Torsional levels of isothiazole-4-carbaldehyde

Let φ be the C(also bonded to H and S)–C–C–O dihedral angle of isothiazole-4-carbaldehyde (SMILES O=Cc1cnsc1). In cm⁻¹, on 2π-periodic functions,

H = −(d/dφ)F(d/dφ) + V, F = 1.93 + 0.08 cos φ + 0.08 cos 2φ,
V = 1200 − 1224 cos 2φ − 2 cos 3φ + 26 cos 4φ.

V was fitted to MP2/def2-TZVP energies along a relaxed scan (rms error 3 cm⁻¹), and F to the inverse reduced moment of inertia; the rounded numbers define H. Let E₀ < E₁ < … be the levels whose states are even in φ. Bound the ground level E₀ and the spacings above it, and find what they prove about the shape of isothiazole-4-carbaldehyde. All claims are about this model, not about experiment.

Bounds, including derived ones, the tabulated min U and any figure marked "at least", are rounded outwards (lower ones down, upper ones up). Percentages come from the printed numbers.

Between 0° and 180°, V peaks at 90° (2450.0). The well at 0° has V = 0.000 and V″ = 4498.00, so its harmonic quantum is √(2·2.09000·4498.00) = 137.119 and its harmonic ground level 68.560. The well at 180° has V = 4.000 and V″ = 4462.00, so its harmonic quantum is √(2·1.93000·4462.00) = 131.238 and its harmonic ground level 69.619.

For any S(φ), Barta's inequality with exp S gives E₀ ≥ min U, where U = V − (FS′)′ − FS′². A cosine series S makes U a polynomial in cos φ, whose minimum is checked by Sturm's theorem.

S = −0.2 cos φ + 8.1 cos 2φ gives U ≈ 946.84 − 3.98 cos φ − 1166.70 cos 2φ − 0.95 cos 3φ + 281.72 cos 4φ + 5.12 cos 5φ + 5.25 cos 6φ, with the minima 66.79 at 7° and 66.92 at 180°.

S = 7.7 cos φ + 8.21 cos 2φ − 0.9 cos 3φ gives a U with the minima 67.473 at 7° and 67.468 at 173°.

S = 7.4527 cos φ + 9.3814 cos 2φ − 0.87908 cos 3φ − 0.28314 cos 4φ gives a U with the minima 68.0010 at 0°, 68.0007 at 12° and 68.0007 at 173°.

cosines in S | best min U found | distance to the upper bound 68.026165, relative to the zero-point energy 68.0 | time
1 | 2.0 | 97% | 60 ms
2 | 66.7 | 2.0% | 100 ms
3 | 67.46 | 0.83% | 100 ms
4 | 68.000 | 0.038% | 200 ms
6 | 68.026148 | 2.5×10⁻⁵% | 400 ms

Excited levels need another argument. Keep cos mφ for m ≤ M. Within the omitted waves H ≥ 1.83m², and only the first 4 of them couple back, so a finite matrix bounds every level from below. That floor passes E₁ only from m ≈ √(69.18/1.83) = 6.1. The upper ends are Ritz values, and the results after this table use M = 36. Rows that would repeat the one above are left out.

M | E₀ | E₁ | time
6 | [−234, 105] | [−207, 128] | 7 ms
12 | [−24, 70] | [21, 71] | 10 ms
18 | [68.008, 68.033] | [69.154, 69.190] | 20 ms
24 | [68.026160, 68.026168] | [69.180504, 69.180518] | 20 ms
30 | [68.026164, 68.026165] | [69.180511, 69.180512] | 30 ms

In this table Barta's bound with 4 cosines is passed at M = 18. The lowest harmonic level, 68.560, is too high by at least 0.53.

With E₁ in [69.180511, 69.180512], the spacing E₁ − E₀ is 1.1543 to 1.1544. The same truncation works in the other sector, where the bounds are subtracted before rounding. Among sin mφ, the lowest level is 130.85 to 130.86 above E₀. E₀ is about 2382.0 below the lowest peak, at 90°.

Which levels belong to the well at 180°? A Ritz vector's residual, over the certified distance to the neighbouring levels, bounds the error in any probability (Davis–Kahan), here by 5×10⁻⁶. The weights from 90° to 180°, with its symmetric images, are:

level | energy | weight
E₀ | [68.026164, 68.026165] | ≤ 0.001
E₁ | [69.180511, 69.180512] | ≥ 0.999

So E₁ is the first of these levels to lie mostly in that range, and it is below the well's rim, 2450.0. That conformer of isothiazole-4-carbaldehyde is 1.1543 to 1.1544 cm⁻¹ above the ground level. Against the well at 0°, the minima alone would say 4.00, and the harmonic levels 1.06.

Gaps and ratios use the printed bounds unless stated. Intermediate decimals and uncertified values are each rounded from full precision.